18 strictly correlated electrons in a harmonic dot

In the continuous plane, 18 electrons have the angle-averaged density ρ of oscillator orbitals of unit length. By radial nodes and angular momentum, the occupations are 2 in (0, 0), 4 in (0, 1), 4 in (0, 2), 2 in (1, 0), 4 in (0, 3) and 2 in (1, 1). Pairs at distance d repel with w = exp(−d/2)/d. V is the least mean repulsion of any plan, a joint distribution of the 18 positions with density ρ.

Bounds on V are rounded outwards (lower ones down, upper ones up), and percentages come from the printed numbers unless stated otherwise.

A first bound uses only ∫r²ρ = 2·1 + 4·2 + 4·3 + 2·3 + 4·4 + 2·4 = 52. As Σ_{i<j} d² = 18Σ|r_i|² − |Σr_i|², the mean d² of the 153 pairs is at most (2/17)·52 ≈ 6.12, and since w is falling and convex in d², V is at least 153 times w at that d²: V ≥ 17.9.

Upper bounds. The mean number N(r) within r is 1, 2, … at r = 0.502, 0.716, 0.885, 1.03, 1.16, 1.28, 1.39, 1.49, 1.59, 1.68, 1.78, 1.87, 1.98, 2.09, 2.21, 2.37, 2.60. Cut ρ into 1800 thin annuli of equal weight, deal them into 100 equally likely configurations, optimize each one's angles and rotate it at random. Placing electrons at N(r) = t, 1 + t, 2 + t, … for 0 < t < 1 gives V ≤ 35.544, the zigzag t, 2 − t, 2 + t, 4 − t, 4 + t, … gives 35.454, and annealing the deal gives 35.366 (28 s).

Lower bounds. Suppose w ≥ g = u(r) + u(r′) + Σ_{l≤L} K_l(r, r′) cos lθ at all radii and mutual angles θ, where each kernel K_l is positive semidefinite. Summed over all pairs and self-pairs, its term is a sum of squared multipole moments, which average at least those of ρ (zero for l > 0). So V ≥ 17∫ρu + ½∬ρρK₀ − ½Σ∫ρK_l(r, r). A semidefinite program finds g in 20 radial splines, and interval arithmetic checks it everywhere, lowering it slightly where needed. Gaps to the best plan are relative to its repulsion:
L | unknowns | V ≥ | gap | time | g at r = r′ = 1.6
0 | 210 | 14.473 | 59% | 5 s | 0.0631
1 | 420 | 24.731 | 30% | 8 s | 0.1416 + 0.1292 cos θ
2 | 630 | 30.091 | 15% | 8 s | 0.2046 + 0.2258 cos θ + 0.0842 cos 2θ
3 | 840 | 32.821 | 7.2% | 9 s | 0.2542 + 0.3095 cos θ + 0.1525 cos 2θ + 0.0593 cos 3θ
4 | 1050 | 34.191 | 3.3% | 13 s | 0.2889 + 0.3620 cos θ + 0.1971 cos 2θ + 0.0956 cos 3θ + 0.0346 cos 4θ
6 | 1470 | 35.167 | 0.56% | 14 s | 0.3344 + 0.4376 cos θ + 0.2597 cos 2θ + 0.1472 cos 3θ + 0.0777 cos 4θ + 0.0360 cos 5θ + 0.0121 cos 6θ
8 | 1890 | 35.315 | 0.14% | 22 s | 0.3533 + 0.4696 cos θ + 0.2874 cos 2θ + 0.1712 cos 3θ + 0.0975 cos 4θ + 0.0519 cos 5θ + 0.0248 cos 6θ + 0.0096 cos 7θ + 0.0024 cos 8θ
12 | 2730 | no gain | 0.14% | 49 s | 0.3533 + 0.4698 cos θ + 0.2873 cos 2θ + 0.1713 cos 3θ + 0.0977 cos 4θ + 0.0521 cos 5θ + 0.0250 cos 6θ + 0.0098 cos 7θ + 0.0028 cos 8θ + 0.0002 cos 9θ + 0.0001 cos 10θ + 0.0001 cos 11θ + 0.0001 cos 12θ

So 35.315 ≤ V ≤ 35.366. What follows is uncertified. In the best plan, multipole fluctuations account for 3% of the unrounded gap (l = 0), 9% (l = 1), 3% (l = 2), 3% (l = 3), 4% (l = 4) and 2% (l = 5). The rest is any other l, w − g on the plan's pairs, and discretization.

The bound's derivative approximates the Kantorovich potential v = δV/δρ; a trap −v would balance the repulsion. The last three columns are averages over the best plan, for an electron at r and for the count within r:
r | N(r) | ρ | v − v(3) | outward force | distance to nearest neighbour | count's variance
0.22 | 0.19 | 1.3 | 5.14 | 0.43 | 0.90 | 0.2
0.39 | 0.61 | 1.3 | 5.05 | 0.65 | 0.94 | 0.2
0.8 | 2.47 | 1.2 | 4.65 | 1.4 | 0.93 | 0.3
1.1 | 4.52 | 1.1 | 4.18 | 1.8 | 0.93 | 0.7
1.3 | 6.19 | 1.1 | 3.79 | 2.1 | 0.96 | 0.2
1.5 | 8.11 | 1.1 | 3.33 | 2.5 | 0.97 | 0.4
1.7 | 10.19 | 0.99 | 2.80 | 2.8 | 1.0 | 0.2
1.9 | 12.26 | 0.83 | 2.25 | 2.7 | 1.0 | 0.5
2 | 13.23 | 0.74 | 1.98 | 2.6 | 1.1 | 0.9
2.3 | 15.59 | 0.44 | 1.23 | 2.3 | 1.1 | 0.6
2.7 | 17.30 | 0.15 | 0.441 | 1.7 | 1.3 | 0.3
3 | 17.78 | 0.049 | 0 | 1.3 | 1.6 | 0.2

How closely the rounded series for g follow w at r = r′ = 1.6:
θ | w | L = 1 | L = 2 | L = 4 | L = 12
15° | 1.9429 | 0.2664 | 0.4956 | 0.8942 | 1.2350
30° | 0.7980 | 0.2535 | 0.4422 | 0.6837 | 0.7752
45° | 0.4427 | 0.2330 | 0.3643 | 0.4427 | 0.4395
60° | 0.2808 | 0.2062 | 0.2754 | 0.2585 | 0.2789
75° | 0.1938 | 0.1750 | 0.1901 | 0.1616 | 0.1934
90° | 0.1426 | 0.1416 | 0.1204 | 0.1264 | 0.1415
105° | 0.1107 | 0.1082 | 0.0732 | 0.1094 | 0.1105
120° | 0.0903 | 0.0770 | 0.0496 | 0.0877 | 0.0901
150° | 0.0690 | 0.0297 | 0.0512 | 0.0566 | 0.0685
180° | 0.0631 | 0.0124 | 0.0630 | 0.0630 | 0.0630

Each program's dual is a relaxed pair distribution. In any plan 18 + 2⟨Σ_{i<j} cos lθ⟩ is a mean square, but these distributions need to keep it nonnegative only for l ≤ L:
l | L = 1 | L = 2 | L = 4 | L = 12 | plan
1 | 0.3 | 0.1 | 0.3 | 0.04 | 0.1
2 | −281 | 1.0 | 1.1 | 1.6 | 1.8
3 | 67 | −269 | 0.5 | 2.0 | 1.2
4 | 303 | 81 | 6 | 1.2 | 1.0
5 | −60 | 45 | −222 | 5 | 5
6 | −243 | 269 | 102 | 20 | 14